Weighted clusters for a Kitaev–Heisenberg-type model on a three-coordinated hexagonal net, K = (1, 1), J = 0.3

Spins 1/2 with Pauli matrices σ = (X, Y, Z) sit on an infinite three-coordinated hexagonal net. Its 3D cell has six sites (A1 to A6), and A4(1,0,1) is A4 shifted by (1,0,1) cells. Each cell's nine bonds form two symmetry classes:
class 1, K₁ = 1: x-bonds A1–A2, A3–A5, A4–A6 (making dimers)
class 2, K₂ = 1: y-bonds A1–A3, A2–A4(1,0,1), A5–A6(1,0,0); z-bonds A1–A6(0,−1,1), A2–A5(0,−1,0), A3–A4 (making chains)
H = Σ K σᵞᵢσᵞⱼ + J Σ σᵢ·σⱼ counts each bond once, with J = 0.3. Here γ is the bond's own axis. Bound the ground-state energy per site, e.

Bounds are rounded outwards (lower ones down, upper ones up). Unless stated otherwise, gaps and percentages come from the printed numbers.

Let k₁, k₂ be the means of ⟨σᵞσᵞ⟩ over each class and c₁, c₂ those of ⟨σ·σ⟩ over each class. Then e = 0.5 k₁ + k₂ + 0.15 c₁ + 0.3 c₂. A symmetry that permutes the bonds' axes permutes X, Y and Z with them, by a rotation that includes time reversal if the permutation is odd. One bond is diagonal in Bell states, with levels −1.9, −0.7, 1.3, 1.3. Term by term, e ≥ −(3/2) × 1.9 = −2.8500.

Any state bounds e from above. These repeat a unit along the given cell vectors, perhaps with commuting or disjoint gates on top, so that interval arithmetic can evaluate them on the infinite lattice.
optimized unit | repeated by | e ≤
six unentangled spins | (1,0,0) (0,1,0) (0,0,1) | −0.95 + 10⁻⁶
six spins with 9 commuting gates exp(−iθSᶻSᶻ), one a bond, in local axes | (1,0,0) (0,1,0) (0,0,1) | −1.3261
one 14-site and one 10-site cluster | (1,2,0) (1,0,0) (0,0,2) | −1.2574
one 15-site and one 9-site cluster joined by four 4-site, two 3-site and one 2-site gate | (2,0,0) (1,2,0) (0,0,1) | −1.3680

For Anderson's cluster bound, spread one cell's total couplings, 3 for k₁, 6 for k₂, 0.9 for c₁ and 1.8 for c₂, over the matching terms in a cluster, to make an operator W. Averaged over its symmetry copies, ⟨W⟩ = 6e in the ground state, so e ≥ λ/6 for its lowest eigenvalue λ. The weights can be tuned, and other terms added with weights that cancel over equivalent places, since neither changes that average. These are five of 33 clusters tried with tuned weights, each the best trade-off of bound and simplicity in its size range, except IV, picked as a weaker contrast:
I, a class-1 bond with its four neighbours: A1, A2, A3, A5(0,−1,0), A4(1,0,1), A6(0,−1,1)
II, A1 with its three neighbours and four further sites: A1, A2, A3, A6(0,−1,1), A5, A4(0,−1,1), A4, A5(−1,−1,1)
III, A1 with its three neighbours and six further sites: A1, A2, A3, A6(0,−1,1), A5, A4(0,−1,1), A5(0,−1,0), A4(1,0,1), A4, A5(−1,−1,1)
IV, a class-1 bond with its four neighbours and four further sites: A1, A2, A3, A5(0,−1,0), A4(1,0,1), A6(0,−1,1), A4, A3(1,0,1), A6(1,−1,0), A5(−1,−1,1)
V, A1 with its three neighbours and eight further sites: A1, A2, A3, A6(0,−1,1), A5, A4(0,−1,1), A5(0,−1,0), A4(1,0,1), A4, A5(−1,−1,1), A3(0,−1,0), A6(1,0,1)

The table has certified lower bounds on e, with the number of free weights in brackets. The gap is from a row's best bound to the best trial state's energy, relative to that energy's magnitude, 1.3680.
cluster | sites | bonds by class | equal weights | tuned weights | added pair terms | added four-site terms | gap | seconds
I | 6 | 1+4 | −1.6016 | none free | none free | none free | 17% | 0.1
II | 8 | 3+4 | −1.6124 | −1.5459 (4) | −1.5291 (20) | not run | 12% | 0.5
III | 10 | 3+6 | −1.5568 | −1.4981 (6) | −1.4648 (30) | not run | 7.1% | 1
IV | 10 | 1+8 | −1.9668 | −1.5650 (2) | −1.5214 (7) | not run | 11% | 0.7
V | 12 | 5+6 | −1.6236 | −1.4964 (8) | −1.4629 (52) | not run | 6.9% | 17
On V, tuned weights close 50% of the gap from −1.6236 and added pair terms 13%.

Number the sites of III from 1 to 10. Each row's terms share its weight evenly.
for | terms | equal weight | mean in a ground state of that W | tuned weight
k₁ | 1–2 | 1 | −0.431 | 1.8
k₁ | 3–5, 4–6 | 2 | −0.623 | 1.2
k₂ | 1–3, 1–4 | 2 | −0.431 | 3.6
k₂ | 2–7, 2–8 | 2 | −0.623 | 1.2
k₂ | 3–9, 4–10 | 2 | −0.623 | 1.2
c₁ | 1–2 | 0.3 | −1.216 | 0.5
c₁ | 3–5, 4–6 | 0.6 | −1.787 | 0.4
c₂ | 1–3, 1–4 | 0.6 | −1.216 | 1
c₂ | 2–7, 2–8 | 0.6 | −1.787 | 0.4
c₂ | 3–9, 4–10 | 0.6 | −1.787 | 0.4
Equal weights let k₂ be −0.623 on 3–9 but −0.431 on the equivalent 1–3. Tuning gives these two terms the weights 0.60 and 1.8, and both means become −0.541 in a mixture of the tuned W's lowest states. With these rounded weights, interval Cholesky factorization proves W ≥ −8.9884, so e ≥ −1.4981.

That optimum still tells apart operators that the lattice makes equivalent. Added terms equalize the sets (a), (b) and (c) in turn, each the best of up to four tried, using seven of the 24 further free weights.
set | added terms | mean just before its turn | weight
(a) | Y₁Y₅, Z₁Z₆ | 0.256 | 0.09
(a) | Y₁Y₈, Z₁Z₇ | 0.271 | −0.17
(a) | Y₂Y₃, Z₂Z₄ | 0.277 | −0.27
(a) | Y₆Y₁₀, Z₅Z₉ | 0.401 | 0.35
(b) | Y₂Y₁₀, Z₂Z₉ | −0.275 | −0.31
(b) | Y₃Y₆, Z₄Z₅ | −0.164 | 0.31
(c) | X₁X₅, X₁X₆ | 0.335 | 0.12
(c) | X₁X₇, X₁X₈ | 0.320 | −0.16
(c) | X₂X₃, X₂X₄ | 0.312 | −0.13
(c) | X₆X₁₀, X₅X₉ | 0.488 | 0.17
The ten earlier weights are now 1.43, 1.57, 3.02, 1.16, 1.82, 0.49, 0.41, 1.2, 0.27, 0.33. With this rounding, W ≥ −8.9447, so e ≥ −1.4908, a gain of 0.0073. With unrounded weights, the three steps bring 31%, 35% and 34% of the gain. The table's −1.4648 comes from a separate certificate, with all 30 free weights tuned to seven decimals.

The best lower bound is the table's entry for V with added pair terms, whose certificate isn't printed. So −1.4629 ≤ e ≤ −1.3680, which is 0.4180 to 0.5129 below the unentangled state's −0.95. Diagonalizing 12 sites with periods (1,1,−1) (1,0,0) (0,1,1) gives an uncertified −1.5050, which the lower bound rules out for the infinite lattice.
uncertified mean | optimum of cluster V | best trial state | difference × coefficient in e
k₁ | −0.5235 | −0.6450 | −0.0608
k₂ | −0.5279 | −0.4102 | 0.1177
c₁ | −1.4920 | −1.1936 | 0.0448
c₂ | −1.4982 | −1.5210 | −0.0068
The last column adds up to 0.0949, which is cluster V's gap.

Retuning cluster III, without added terms, at other values of J gives these bounds, beside its uncertified means:
J | e ≥ | k₁ | k₂ | c₁ | c₂
−0.3 | −1.0135 | −0.53 | −0.53 | 0.47 | 0.47
−0.1 | −0.8800 | −0.55 | −0.55 | 0.42 | 0.42
0.1 | −1.0436 | −0.55 | −0.55 | −1.50 | −1.50
0.5 | −1.9571 | −0.54 | −0.54 | −1.53 | −1.53
0.7 | −2.4183 | −0.53 | −0.53 | −1.54 | −1.54
1.1 | −3.3434 | −0.53 | −0.53 | −1.54 | −1.54
Used as a trial state at another J, the original ground state has energy e + (0.5 c₁ + c₂)(J − 0.3), which can't be below that row's bound. Since e ≤ −1.3680, J = 1.1 gives 0.5 c₁ + c₂ ≥ (−3.3434 + 1.3680)/0.8 ≥ −2.470 and J = 0.1 gives 0.5 c₁ + c₂ ≤ (−1.0436 + 1.3680)/(−0.2) ≤ −1.622.